A ground-state mean from energy bounds: the transverse-field Ising model on a triangle

Each site has a spin ½ with Pauli matrices X, Y, Z, and a string is a product of these. Enclose ⟨O⟩ in any ground state, for
  (a) H = −Z₁Z₂ − Z₁Z₃ − Z₂Z₃ − 5X₁ − 5X₂ − 5X₃
    O = Z₁Z₃
  (b) H = −4Z₁Z₂ − 4Z₁Z₃ − 4Z₂Z₃ − X₁ − X₂ − X₃
    O = X₁ + X₂ + X₃
  (c) H = −4Z₁Z₂ − 4Z₁Z₃ − 4Z₂Z₃ − 5X₁ − 5X₂ − 5X₃
    O = Z₁Z₂
  (d) H = −4Z₁Z₂ − 4Z₁Z₃ − 4Z₂Z₃ − X₁ − X₂ − X₃
    O = Z₁Z₂ + Z₁Z₃ + Z₂Z₃

Bounds are rounded outwards (lower ones down, upper ones up). Percentages come from the rounded numbers as printed.

(a) For an upper bound, take the state (unnormalized, with Z = 1 on ↑):
  5|↑↑↑⟩ + 4|↑↑↓⟩ + 4|↑↓↑⟩ + 4|↑↓↓⟩ + 4|↓↑↑⟩ + 4|↓↑↓⟩ + 4|↓↓↑⟩ + 5|↓↓↓⟩ on sites 1, 2 and 3, with ⟨X₁⟩ = ⟨X₂⟩ = ⟨X₃⟩ = 72/73, ⟨Z₁Z₂⟩ = ⟨Z₁Z₃⟩ = ⟨Z₂Z₃⟩ = 9/73
This gives ⟨H⟩ = −9/73 − 9/73 − 9/73 − 5·(72/73) − 5·(72/73) − 5·(72/73) = −1107/73 ≤ −15.1643.

If K = H + λO has ⟨K⟩ ≥ L in every state, then in a ground state λ⟨O⟩ is at least L minus the trial energy.

For λ = 1, K = −Z₁Z₂ − Z₂Z₃ − 5X₁ − 5X₂ − 5X₃. On any set of mutually anticommuting strings P, Σ⟨P⟩² ≤ 1, because the operator Σ⟨P⟩P has the mean Σ⟨P⟩² and squares to that same number. These inequalities can be added with weights. The weighted sets
  2 × {Z₁Z₂, X₁}
  1 × {Z₁Z₂, X₂}
  1 × {Z₂Z₃, X₂}
  2 × {Z₂Z₃, X₃}
add up to 3⟨Z₁Z₂⟩² + 3⟨Z₂Z₃⟩² + 2⟨X₁⟩² + 2⟨X₂⟩² + 2⟨X₃⟩² ≤ 6. By Cauchy–Schwarz, with each squared coupling divided by its coefficient in that sum,
  ⟨K⟩² ≤ 6·(1/3 + 1/3 + 25/2 + 25/2 + 25/2) = 229,
so ⟨O⟩ ≥ (−√229 + 15.1643) ≥ 0.031.

For λ = −2, K = −Z₁Z₂ − 3Z₁Z₃ − Z₂Z₃ − 5X₁ − 5X₂ − 5X₃. The weighted sets
  1 × {Z₁Z₂, X₁}
  1 × {Z₁Z₂, X₂}
  2 × {Z₁Z₃, X₁}
  3 × {Z₁Z₃, X₃}
  2 × {Z₂Z₃, X₂}
add up to 2⟨Z₁Z₂⟩² + 5⟨Z₁Z₃⟩² + 2⟨Z₂Z₃⟩² + 3⟨X₁⟩² + 3⟨X₂⟩² + 3⟨X₃⟩² ≤ 9. By Cauchy–Schwarz,
  ⟨K⟩² ≤ 9·(1/2 + 9/5 + 1/2 + 25/3 + 25/3 + 25/3) = 1251/5,
so ⟨O⟩ ≤ (√(1251/5) − 15.1643)/2 ≤ 0.327.

Hence 0.031 ≤ ⟨O⟩ ≤ 0.327, which is 15% of [−1, 1]. Numerically (uncertified) ⟨O⟩ ≈ 0.115.

(b) For an upper bound, take the state:
  |↓↓↓⟩ on sites 1, 2 and 3, with ⟨X₁⟩ = ⟨X₂⟩ = ⟨X₃⟩ = 0, ⟨Z₁Z₂⟩ = ⟨Z₁Z₃⟩ = ⟨Z₂Z₃⟩ = 1
This gives ⟨H⟩ = −4 − 4 − 4 = −12.

For λ = 1, K = −4Z₁Z₂ − 4Z₁Z₃ − 4Z₂Z₃. The weighted sets
  1 × {Z₁Z₂}
  1 × {Z₁Z₃}
  1 × {Z₂Z₃}
add up to ⟨Z₁Z₂⟩² + ⟨Z₁Z₃⟩² + ⟨Z₂Z₃⟩² ≤ 3. By Cauchy–Schwarz,
  ⟨K⟩² ≤ 3·(16 + 16 + 16) = 144,
so ⟨O⟩ ≥ (−√144 + 12) ≥ 0.000.

For λ = −1, K = −4Z₁Z₂ − 4Z₁Z₃ − 4Z₂Z₃ − 2X₁ − 2X₂ − 2X₃. The weighted sets
  1 × {Z₁Z₂, X₁}
  1 × {Z₁Z₃, X₃}
  1 × {Z₂Z₃, X₂}
add up to ⟨Z₁Z₂⟩² + ⟨Z₁Z₃⟩² + ⟨Z₂Z₃⟩² + ⟨X₁⟩² + ⟨X₂⟩² + ⟨X₃⟩² ≤ 3. By Cauchy–Schwarz,
  ⟨K⟩² ≤ 3·(16 + 16 + 16 + 4 + 4 + 4) = 180,
so ⟨O⟩ ≤ (√180 − 12) ≤ 1.417.

Hence 0.000 ≤ ⟨O⟩ ≤ 1.417, which is 24% of [−3, 3]. Numerically ⟨O⟩ ≈ 0.445.

(c) For an upper bound, take the state:
  5|↑↑↑⟩ + 2|↑↑↓⟩ + 2|↑↓↑⟩ + 2|↑↓↓⟩ + 2|↓↑↑⟩ + 2|↓↑↓⟩ + 2|↓↓↑⟩ + 5|↓↓↓⟩ on sites 1, 2 and 3, with ⟨X₁⟩ = ⟨X₂⟩ = ⟨X₃⟩ = 28/37, ⟨Z₁Z₂⟩ = ⟨Z₁Z₃⟩ = ⟨Z₂Z₃⟩ = 21/37
This gives ⟨H⟩ = −4·(21/37) − 4·(21/37) − 4·(21/37) − 5·(28/37) − 5·(28/37) − 5·(28/37) = −672/37 ≤ −18.1621.

For λ = 4, K = −4Z₁Z₃ − 4Z₂Z₃ − 5X₁ − 5X₂ − 5X₃. The weighted sets
  2 × {Z₁Z₃, X₁}
  1 × {Z₁Z₃, X₃}
  2 × {Z₂Z₃, X₂}
  1 × {Z₂Z₃, X₃}
add up to 3⟨Z₁Z₃⟩² + 3⟨Z₂Z₃⟩² + 2⟨X₁⟩² + 2⟨X₂⟩² + 2⟨X₃⟩² ≤ 6. By Cauchy–Schwarz,
  ⟨K⟩² ≤ 6·(16/3 + 16/3 + 25/2 + 25/2 + 25/2) = 289,
so ⟨O⟩ ≥ (−√289 + 18.1621)/4 ≥ 0.290.

For λ = −4, K = −8Z₁Z₂ − 4Z₁Z₃ − 4Z₂Z₃ − 5X₁ − 5X₂ − 5X₃. The weighted sets
  4 × {Z₁Z₂, X₁}
  2 × {Z₁Z₂, X₂}
  3 × {Z₁Z₃, X₃}
  2 × {Z₂Z₃, X₂}
  1 × {Z₂Z₃, X₃}
add up to 6⟨Z₁Z₂⟩² + 3⟨Z₁Z₃⟩² + 3⟨Z₂Z₃⟩² + 4⟨X₁⟩² + 4⟨X₂⟩² + 4⟨X₃⟩² ≤ 12. By Cauchy–Schwarz,
  ⟨K⟩² ≤ 12·(64/6 + 16/3 + 16/3 + 25/4 + 25/4 + 25/4) = 481,
so ⟨O⟩ ≤ (√481 − 18.1621)/4 ≤ 0.943.

Hence 0.290 ≤ ⟨O⟩ ≤ 0.943, which is 33% of [−1, 1]. Numerically ⟨O⟩ ≈ 0.552.

(d) For an upper bound, take the state:
  |↓↓↓⟩ on sites 1, 2 and 3, with ⟨X₁⟩ = ⟨X₂⟩ = ⟨X₃⟩ = 0, ⟨Z₁Z₂⟩ = ⟨Z₁Z₃⟩ = ⟨Z₂Z₃⟩ = 1
This gives ⟨H⟩ = −4 − 4 − 4 = −12.

For λ = 2, K = −2Z₁Z₂ − 2Z₁Z₃ − 2Z₂Z₃ − X₁ − X₂ − X₃. The weighted sets
  1 × {Z₁Z₂, X₁}
  1 × {Z₁Z₃, X₃}
  1 × {Z₂Z₃, X₂}
add up to ⟨Z₁Z₂⟩² + ⟨Z₁Z₃⟩² + ⟨Z₂Z₃⟩² + ⟨X₁⟩² + ⟨X₂⟩² + ⟨X₃⟩² ≤ 3. By Cauchy–Schwarz,
  ⟨K⟩² ≤ 3·(4 + 4 + 4 + 1 + 1 + 1) = 45,
so ⟨O⟩ ≥ (−√45 + 12)/2 ≥ 2.645.

From above we keep the trivial ⟨O⟩ ≤ 3.

Hence 2.645 ≤ ⟨O⟩ ≤ 3.000, which is 5.9% of [−3, 3]. Numerically ⟨O⟩ ≈ 2.941.